Ground state of a quantum tree with nine Dirichlet ends

The wires are AB, BC, BD, BE, DF, FG, GH, HI, IJ, IL, JK, LM, MN, DO, FO, GO, HO, JO, LO, MO, NO, NO of length 1. On each, the Hamiltonian is −d²/dx². At an end marked O, ψ = 0. At the vertices A to N, ψ is continuous and its outgoing slopes add up to zero. Bound the lowest level λ₁.

Bounds are rounded outwards (lower ones down, upper ones up), and the tabulated energies are rounded up. Gaps come from the printed bounds.

The total length is 22, and cutting AB, BC, BD, BE or JK would isolate a part from O, so rearrangement onto an interval with one free end gives λ₁ ≥ π²/1936 ≥ 0.00509.

The torsion function w solves −w″ = 1. Its vertex values, named after the vertices, obey Σ(own − neighbour's)/ℓ = Σℓ/2, summed over a vertex's wires, of lengths ℓ:

2A − 2B = 1
−A + 4B − C − D − E = 2
−2B + 2C = 1
−2B + 6D − 2F = 3
−2B + 2E = 1
−2D + 6F − 2G = 3
−2F + 6G − 2H = 3
−2G + 6H − 2I = 3
−2H + 6I − 2J − 2L = 3
−2I + 6J − 2K = 3
−2J + 2K = 1
−2I + 6L − 2M = 3
−2L + 6M − 2N = 3
−2M + 6N = 3

So (A, B, C, D, E, F, G, H, I, J, K, L, M, N) = (4769, 4459, 4769, 2289, 4769, 1478, 1215, 1237, 1566, 1403, 1713, 1128, 888, 606)/620.

wire | ℓ | w, with x from the first end | maximum | ∫w | ∫w²
AB | 1 | 4769/620 − x²/2 | 7.692 at A | 7.525 | 56.65
BC | 1 | 4459/620 + x − x²/2 | 7.692 at C | 7.525 | 56.65
BD | 1 | 4459/620 − 3x − x²/2 | 7.192 at B | 5.525 | 31.55
BE | 1 | 4459/620 + x − x²/2 | 7.692 at E | 7.525 | 56.65
DF | 1 | 2289/620 − 501x/620 − x²/2 | 3.692 at D | 3.121 | 9.89
FG | 1 | 739/310 + 47x/620 − x²/2 | 2.387 at x = 47/620 | 2.255 | 5.10
GH | 1 | 243/124 + 83x/155 − x²/2 | 2.103 at x = 83/155 | 2.061 | 4.25
HI | 1 | 1237/620 + 639x/620 − x²/2 | 2.526 at I | 2.344 | 5.52
IJ | 1 | 783/310 + 147x/620 − x²/2 | 2.554 at x = 147/620 | 2.478 | 6.15
IL | 1 | 783/310 − 32x/155 − x²/2 | 2.526 at I | 2.256 | 5.13
JK | 1 | 1403/620 + x − x²/2 | 2.763 at K | 2.596 | 6.76
LM | 1 | 282/155 + 7x/62 − x²/2 | 1.826 at x = 7/62 | 1.709 | 2.94
MN | 1 | 222/155 + 7x/155 − x²/2 | 1.433 at x = 7/155 | 1.288 | 1.68
DO | 1 | 2289/620 − 1979x/620 − x²/2 | 3.692 at D | 1.929 | 4.86
FO | 1 | 739/310 − 292x/155 − x²/2 | 2.384 at F | 1.275 | 2.10
GO | 1 | 243/124 − 181x/124 − x²/2 | 1.960 at G | 1.063 | 1.45
HO | 1 | 1237/620 − 927x/620 − x²/2 | 1.995 at H | 1.081 | 1.50
JO | 1 | 1403/620 − 1093x/620 − x²/2 | 2.263 at J | 1.215 | 1.90
LO | 1 | 282/155 − 409x/310 − x²/2 | 1.819 at L | 0.993 | 1.26
MO | 1 | 222/155 − 289x/310 − x²/2 | 1.432 at M | 0.799 | 0.81
NO | 1 | 303/310 − 74x/155 − x²/2 | 0.9774 at N | 0.572 | 0.41
NO | 1 | 303/310 − 74x/155 − x²/2 | 0.9774 at N | 0.572 | 0.41

For a positive function, the least value of −w″/w is a lower bound (Barta), so λ₁ ≥ 1/max w ≥ 0.1300. As a trial state, w gives λ₁ ≤ ∫w/∫w² ≈ 57.71/263.6, at most 0.2190.

Grounding one more vertex (ψ = 0 there) gives a lowest level of at most λ₂. The new torsion function peaks at 2.938 for A, 2.725 for B, 2.938 for C, 4 for D, 2.938 for E, 13/2 for F, 73/10 for G, 98/13 for H, 259/34 for I, 7.662 for J, 7.678 for K, 23/3 for L, 7.684 for M and 7.690 for N. With B grounded it has A = 1/2, C = 1/2, D = 7581/8026, E = 1/2, F = 5352/4013, G = 6246/4013, H = 14733/8026, I = 9834/4013, J = 8930/4013, K = 21873/8026, L = 7186/4013, M = 11409/8026, N = 3908/4013 and peaks at K, so Barta gives λ₂ ≥ 0.366.

With more digits, the energy of w is 57.709/263.62 ≈ 0.21891, and its variance is 22/263.62 − 0.21891² ≈ 0.03553. Temple's bound is 0.21891 − 0.03553/(0.366 − 0.21891), which leaves nothing. Each further step solves −v″ = w and replaces w by v. The table gives its energy and variance, and Temple's bound both with λ₂ ≥ 0.366 and with λ₂ ≥ 0.516, which an exact count of levels proves.

step | upper | variance | lower, with 0.366 | with 0.516 | smaller gap/upper | time so far
1 | 0.2190 | 0.03553 | no bound | 0.0993 | 55% | <1 ms
2 | 0.16507 | 0.00207 | 0.1547 | 0.1591 | 3.6% | 4 ms
3 | 0.16017 | 0.000182 | 0.15928 | 0.15965 | 0.32% | 6 ms
4 | 0.159714 | 1.7×10⁻⁵ | 0.159631 | 0.159666 | 0.030% | 10 ms